Necessary and sufficient conditions for the well r e^(−r) − r e^(−2r) to bind

In the continuum in three dimensions, H = −∇² − g v(r) (ħ = 1, mass ½), with v(r) = r e^(−r) − r e^(−2r). For angular momenta ℓ = 0, 1, 2, 3, 4, 6 and 15, bound the coupling at which the first bound state appears.

Bounds and their coefficients are rounded outwards (lower bounds down, sufficient couplings up). The table of lower bounds and the errors come from the printed numbers.

With t = ln r and λ = ℓ + ½, a sector binds exactly when some w(t), which stands for √r times the radial function, has ∫(w′² + λ²w²) dt < g∫q w² dt, where q = r²v. Hölder's inequality and the sharp Sobolev inequality on the line then require g^p I(p) ≥ C(2λ)^(2p−1), with I(p) = ∫q^p dt and C = p^p Γ(p)²/((p − 1)^(p−1) Γ(2p)) (Glaser–Martin–Grosse–Thirring). p = 1 is Bargmann's condition.

I(1) = ∫ [r²e^(−r) − r²e^(−2r)] dr = 2 − 1/4 = 7/4 = 1.75, so g ≥ 8λ/7
I(5/4) = ∫ r^(3/2) (r e^(−r) − r e^(−2r))^(5/4) dr ≈ 1.66069, so g ≥ 1.7184λ^(6/5)
I(3/2) = ∫ r²(r e^(−r) − r e^(−2r))^(3/2) dr ≈ 1.61006, so g ≥ 1.8590λ^(4/3)
I(2) = ∫ [r⁵e^(−2r) − 2r⁵e^(−3r) + r⁵e^(−4r)] dr = 15/8 − 80/243 + 15/512 = 195965/124416 ≈ 1.57508, so g ≥ 1.8401λ^(3/2)
I(3) = ∫ [r⁸e^(−3r) − 3r⁸e^(−4r) + 3r⁸e^(−5r) − r⁸e^(−6r)] dr = 4480/2187 − 945/2048 + 24192/390625 − 35/8748 ≈ 1.64497, so g ≥ 1.6357λ^(5/3)
I(4) = ∫ [r¹¹e^(−4r) − 4r¹¹e^(−5r) + 6r¹¹e^(−6r) − 4r¹¹e^(−7r) + r¹¹e^(−8r)] dr ≈ 1.82430, so g ≥ 1.4764λ^(7/4)
I(6) = ∫ [r¹⁷e^(−6r) − 6r¹⁷e^(−7r) + 15r¹⁷e^(−8r) − 20r¹⁷e^(−9r) + 15r¹⁷e^(−10r) − 6r¹⁷e^(−11r) + r¹⁷e^(−12r)] dr ≈ 2.44543, so g ≥ 1.2854λ^(11/6)
p → ∞ is Hardy's bound. q peaks at r ≈ 3.14, where dq/dr = r²(2r − 3)e^(−2r) − r²(r − 3)e^(−r) vanishes, and q ≤ 1.2821 gives g ≥ 0.77997λ².

The resulting lower bounds on g are:
ℓ | p = 1 | 5/4 | 3/2 | 2 | 3 | 4 | 6 | ∞
0 | 0.571 | 0.7479 | 0.737 | 0.650 | 0.515 | 0.438 | 0.360 | 0.194
1 | 1.71 | 2.79 | 3.19 | 3.3804 | 3.21 | 3.00 | 2.70 | 1.75
2 | 2.85 | 5.16 | 6.30 | 7.27 | 7.532 | 7.33 | 6.89 | 4.87
3 | 4.00 | 7.72 | 9.87 | 12.0 | 13.197 | 13.222 | 12.77 | 9.55
4 | 5.14 | 10.4 | 13.8 | 17.5 | 20.06 | 20.527 | 20.25 | 15.7
6 | 7.42 | 16.2 | 22.5 | 30.4 | 37.0 | 39.06 | 39.753 | 32.9
15 | 17.7 | 46.0 | 71.8 | 112 | 157 | 178 | 195.5 | 187

Martin's s-wave condition is g² ∫v dr ∫r²v dr ≥ 1. Here ∫v dr = 1 − 1/4 = 3/4 = 0.75 and ∫r²v dr = 6 − 3/8 = 45/8 = 5.625, so g ≥ 0.486.

Any trial w gives a sufficient coupling, the left side's integral over the right's. Calogero's has a kink at r = R, and the Sobolev optimizers are smooth.
ℓ = 0: √min(r/R, R/r) with R = 3 gives 1/1.1839, or 0.845. √sech(ln(r/2.9)) gives (3π/8)/1.54708, or 0.7615.
ℓ = 1: min(r/R, R/r)^(3/2) with R = 3 gives 3/0.67706, or 4.44. sech(3 ln(r/3)/2) gives 4/1.179697, or 3.3908.
ℓ = 2: min(r/R, R/r)^(5/2) with R = 3.1 gives 5/0.46011, or 10.87. sech²(5 ln(r/3)/4) gives 8/1.05646, or 7.573.
ℓ = 3: min(r/R, R/r)^(7/2) with R = 3.1 gives 7/0.34449, or 20.4. sech³(7 ln(r/3)/6) gives (64/5)/0.960902, or 13.321.
ℓ = 4: min(r/R, R/r)^(9/2) with R = 3.1 gives 9/0.27397, or 32.9. sech³(3 ln(r/3.1)/2) gives (576/35)/0.800037, or 20.571.
ℓ = 6: min(r/R, R/r)^(13/2) with R = 3.1 gives 13/0.19338, or 67.3. sech⁵(13 ln(r/3.1)/10) gives (6656/231)/0.724105, or 39.793.
ℓ = 15: min(r/R, R/r)^(31/2) with R = 3.3 gives 31/0.082057, or 378. sech⁸(31 ln(r/3.1)/16) gives (1015808/12155)/0.408784, or 204.44.

A validated node count gives the true thresholds, and relative errors are measured from the middle of its interval. The table has them for the better upper bound and for the best finite p above. Its last columns share out the latter's loss, unless that is negligible, between the two inequalities, in the true state (uncertified).
ℓ | between | upper bound's error | p | its error | Hölder's share | Sobolev's
0 | 0.75401 and 0.75402 | 0.99% | 5/4 | 0.81% | 66% | 34%
1 | 3.38854 and 3.38855 | 0.067% | 2 | 0.24% | 81% | 19%
2 | 7.5581 and 7.5582 | 0.20% | 3 | 0.35% | 67% | 33%
3 | 13.2776 and 13.2777 | 0.33% | 4 | 0.42% | 60% | 40%
4 | 20.5525 and 20.5526 | 0.090% | 4 | 0.12% | 66% | 34%
6 | 39.7757 and 39.7758 | 0.043% | 6 | 0.057% | 65% | 35%
15 | 203.475 and 203.476 | 0.47% | 6 | 3.9% | 52% | 48%